Stability against breakup of charges (−4, +3, +3, −2) of masses (10, 1.5, 1.5, 1) in a plane

Four point charges move in a continuous plane, with H = Σ pᵢ²/2mᵢ + Σᵢ<ⱼ qᵢqⱼ/rᵢⱼ and ħ = 1. Particles 1 to 4 have charges −4, +3, +3, −2 and masses 10, 1.5, 1.5, 1. E is the bottom of the spectrum, at zero total momentum, with identical particles symmetric in space. Labels such as 12 name groups of particles. Is there a bound state, and by how much?

All bounds are rounded outwards (lower ones down, upper ones up). Percentages come from the printed numbers and, except the first trial function's, are rounded down.

By the HVZ theorem the continuum starts at the lowest breakup into two fragments. A trial energy proves binding only against lower bounds on those. A fragment with no attraction counts as 0, and a pair with attraction −g/r and ν = 1/mᵢ + 1/mⱼ has −2g²/ν. Triples are bounded below by a verified local energy (Barta) or by their pairs. Upper bounds come from Gaussians or from their own breakups. Rounded outwards:
12, 13: g = 12, ν = 23/30, energy [−375.66, −375.65]
24, 34: g = 6, ν = 5/3, energy −43.2
123: [−483.26, −480.76], at least 27% below its pair 12
124, 134: [−376.32, −375.65], not shown to be below its pair 12
234: [−43.27, −43.20], not shown to be below its pair 24

The breakups, up to symmetry, are:
fragments | their charges | energy
123 + 4 | +2, −2 | [−483.26, −480.76]
12 + 34 | −1, +1 | [−418.86, −418.85]
124 + 3 | −3, +3 | [−376.32, −375.65]
234 + 1 | +4, −4 | [−43.27, −43.20]
14 + 23 | −6, +6 | 0
The lowest is 123 + 4. If the lowest breakup has oppositely charged fragments, their 1/r tail binds them. Here every breakup is of that type. So the system is bound whatever a trial function gives.

A first trial function is exp(−Σ aᵢⱼrᵢⱼ²), with a₁₂ = a₁₃ = 210, a₂₄ = a₃₄ = 5.7 and the rest zero. Its kinetic energy is Σaν ≈ (2 × 210 × 23/30 + 2 × 5.7 × 5/3) ≈ 341. Each ⟨1/r⟩ is √(2π/Ω), where Ω is the pair's resistance in a network of conductances aᵢⱼ: Ω₁₂ = Ω₁₃ = 0.004699, Ω₁₄ = 0.09010, Ω₂₃ = 0.009272, Ω₂₄ = Ω₃₄ = 0.09004. The potential energy is −24 × 36.57 + 8 × 8.351 + 9 × 26.03 − 12 × 8.354 ≈ −677. The total, about −336, is 30% short of −483.26.

Sums of such Gaussians, symmetrized and with every aᵢⱼ locally optimized as a random search adds terms, under a growing cap on their widths, give in ball arithmetic the upper bounds U. Margins are relative, and rounded down.
Gaussians | U | margin below −483.26 | below −480.76 (no proof) | seconds
1 | −405 | −16.2% | −15.8% | 0.02
3 | −485 | 0.360% | 0.881% | 0.08
8 | −500 | 3.46% | 4.00% | 0.3
20 | −506.86 | 4.88% | 5.42% | 1
60 | −508.11 | 5.14% | 5.68% | 2.3
200 | −508.22 | 5.16% | 5.71% | 10

U first passes −483.26 with three Gaussians. The system is bound, by at least 24.9. A separate splitting of H into triples gives E ≥ −531.1, so the binding energy is at most 50.4.

In the last trial state (⟨1/r⟩ is rounded so as to raise the energy, and ⟨r⟩ is uncertified):
pairs | qᵢqⱼ | ⟨1/r⟩ | ⟨r⟩ | ⟨r⟩ of the pair alone
12, 13 | −12 | 48.676 | 0.0457 | 0.0319
14 | +8 | 10.695 | 0.156 | –
23 | +9 | 23.077 | 0.0710 | –
24, 34 | −6 | 11.788 | 0.158 | 0.139